Ground-state phase diagram of the 3-state Potts model on the hexagonal diamond lattice

The infinite hexagonal diamond lattice has sites (1,0,−1), (0,0,0), (0,0,3), (1,0,4), repeated with periods (1,1,0), (−1,2,0) and (0,0,8), with metric R² = 8x² + 8xy + 8y² + z². Each site has one of 3 colours s, and H = Σ J δ(sᵢ, sⱼ), counting each pair once, with couplings labelled by symmetry class.

class | R² | example | pairs per site
1 | 9 | (1,0,−1) to (0,0,0), Δz = ±1 | 3/2
1′ | 9 | (0,0,0) to (0,0,3), Δz = ±3 | 1/2
2 | 24 | (0,0,0) to (1,1,0), Δz = 0 | 3

Bound the ground-state energy per site, E₀, for all real J₁, J₁′ and J₂.

With spatial averages P = ⟨δ(sᵢ, sⱼ)⟩, the energy per site is E = (3/2)J₁P₁ + (1/2)J₁′P₁′ + 3J₂P₂. An inequality that holds in every state of a small cluster can be averaged over all the cluster's symmetry images. That makes it a linear constraint on these moments in any configuration, periodic or not. Below, a, b, c, … are the values on a cluster's sites, in order, and brackets give the classes of their pairs.

On the triangle a (1,0,−1), b (0,0,0), c (1,1,0) [ab, ac in class 1; bc in 2], weights −1, 1, 1 give ⟨Σ N²⟩ = 3 − 4P₁ + 2P₂ ≥ 1, or L₁ = 1 − 2P₁ + P₂ ≥ 0. Here N is the total weight of the sites of one colour, and 3 integers with a given sum have the least Σ N² when as equal as possible.
On the tetrahedron a (1,0,−1), b (2,−1,0), c (0,0,0), d (1,1,0) [ab, ac, ad in 1; bc, bd, cd in 2], unit weights give ⟨Σ N²⟩ = 4 + 6P₁ + 6P₂ ≥ 4+1+1, or L₂ = −1 + 3P₁ + 3P₂ ≥ 0.
On the sites of L₂, weights −1, 1, 1, 1 give ⟨Σ N²⟩ = 4 − 6P₁ + 6P₂ ≥ 1+1, or L₃ = 1 − 3P₁ + 3P₂ ≥ 0.

These, with the obvious P₁ ≥ 0, P₁′ ≥ 0, 1 − P₁′ ≥ 0 and 1 − P₂ ≥ 0, enclose a polytope with 10 vertices. As E is linear, its least value at a vertex bounds E₀ from below.

vertex | k with Lₖ = 0 | P₁ | P₁′ | P₂ | E
I | 1 | 1 | 1 | 1 | (3J₁ + J₁′ + 6J₂)/2
II | 1 | 1 | 0 | 1 | (3J₁ + 6J₂)/2
III | – | 0 | 1 | 1 | (J₁′ + 6J₂)/2
IV | – | 0 | 0 | 1 | 3J₂
V | 1, 3 | 2/3 | 1 | 1/3 | (2J₁ + J₁′ + 2J₂)/2
VI | 1, 3 | 2/3 | 0 | 1/3 | J₁ + J₂
VII | 2, 3 | 1/3 | 1 | 0 | (J₁ + J₁′)/2
VIII | 2, 3 | 1/3 | 0 | 0 | J₁/2
IX | 2 | 0 | 1 | 1/3 | (J₁′ + 2J₂)/2
X | 2 | 0 | 0 | 1/3 | J₂

Periodic structures realize these:
I: colour 1 everywhere.
II: colour 1 where 2x − 2y + 3z ≡ 0, 5 mod 6; otherwise colour 2 (4-site cell).
III: colour 1 where x − y ≡ 0 mod 3; otherwise colour 2 (4-site cell).
IV: colour 1 where 2x − 2y + 3z ≡ 2 mod 6; colour 2 for 0; otherwise colour 3 (4-site cell).
V: colour 1 where x − y ≡ 0, 1 mod 6; otherwise colour 2 (8-site cell).
VI: colour 1 where 2x − 2y + 3z ≡ 0, 11 mod 12; colour 2 for 3, 8; otherwise colour 3 (8-site cell).
VII: colour 1 where y ≡ 0 mod 3; colour 2 for 1; otherwise colour 3 (12-site cell).
VIII: colour 1 where 2x + 3z ≡ 0, 1 mod 6; colour 2 for 4, 5; otherwise colour 3 (12-site cell).
IX: colour 1 where x − y ≡ 0, 4 mod 9; colour 2 for 1, 6; otherwise colour 3 (12-site cell).
X: colour 1 where 2x − 2y + 9z ≡ 0, 14, 15, 17 mod 18; colour 2 for 2, 3, 5, 6; otherwise colour 3 (12-site cell).

As all 10 are realized, the bound is always exact. A realized vertex is a ground state wherever no adjacent vertex (in brackets) is lower, for example:
IV: J₁ ≥ 0 (II), J₁′ ≥ 0 (III), J₂ ≤ 0 (X).
V: J₁ + 4J₂ ≥ 0 (I), J₁′ ≤ 0 (VI), J₁ + 2J₂ ≤ 0 (VII).
VI: J₁ + 4J₂ ≥ 0 (II), J₁′ ≥ 0 (V), J₁ + 2J₂ ≤ 0 (VIII).
VII: J₁ + 2J₂ ≥ 0 (V), J₁′ ≤ 0 (VIII), 2J₂ ≥ J₁ (IX).
VIII: J₁ + 2J₂ ≥ 0 (VI), J₁′ ≥ 0 (VII), 2J₂ ≥ J₁ (X).
IX: J₂ ≥ 0 (III), J₁ ≥ 2J₂ (VII), J₁′ ≤ 0 (X).
X: J₂ ≥ 0 (IV), J₁ ≥ 2J₂ (VIII), J₁′ ≥ 0 (IX).

The last table starts from the box in which each moment has its own range, and admits the Lₖ by cluster size. It counts the region's vertices and those that a structure realizes. The searches whose results were kept took 0.2 s.

inequalities | vertices | realized | relative volume
none | 8 | 4 | 1.50
up to 3 sites | 8 | 4 | 1.13
up to 4 sites | 10 | 10 | 1.00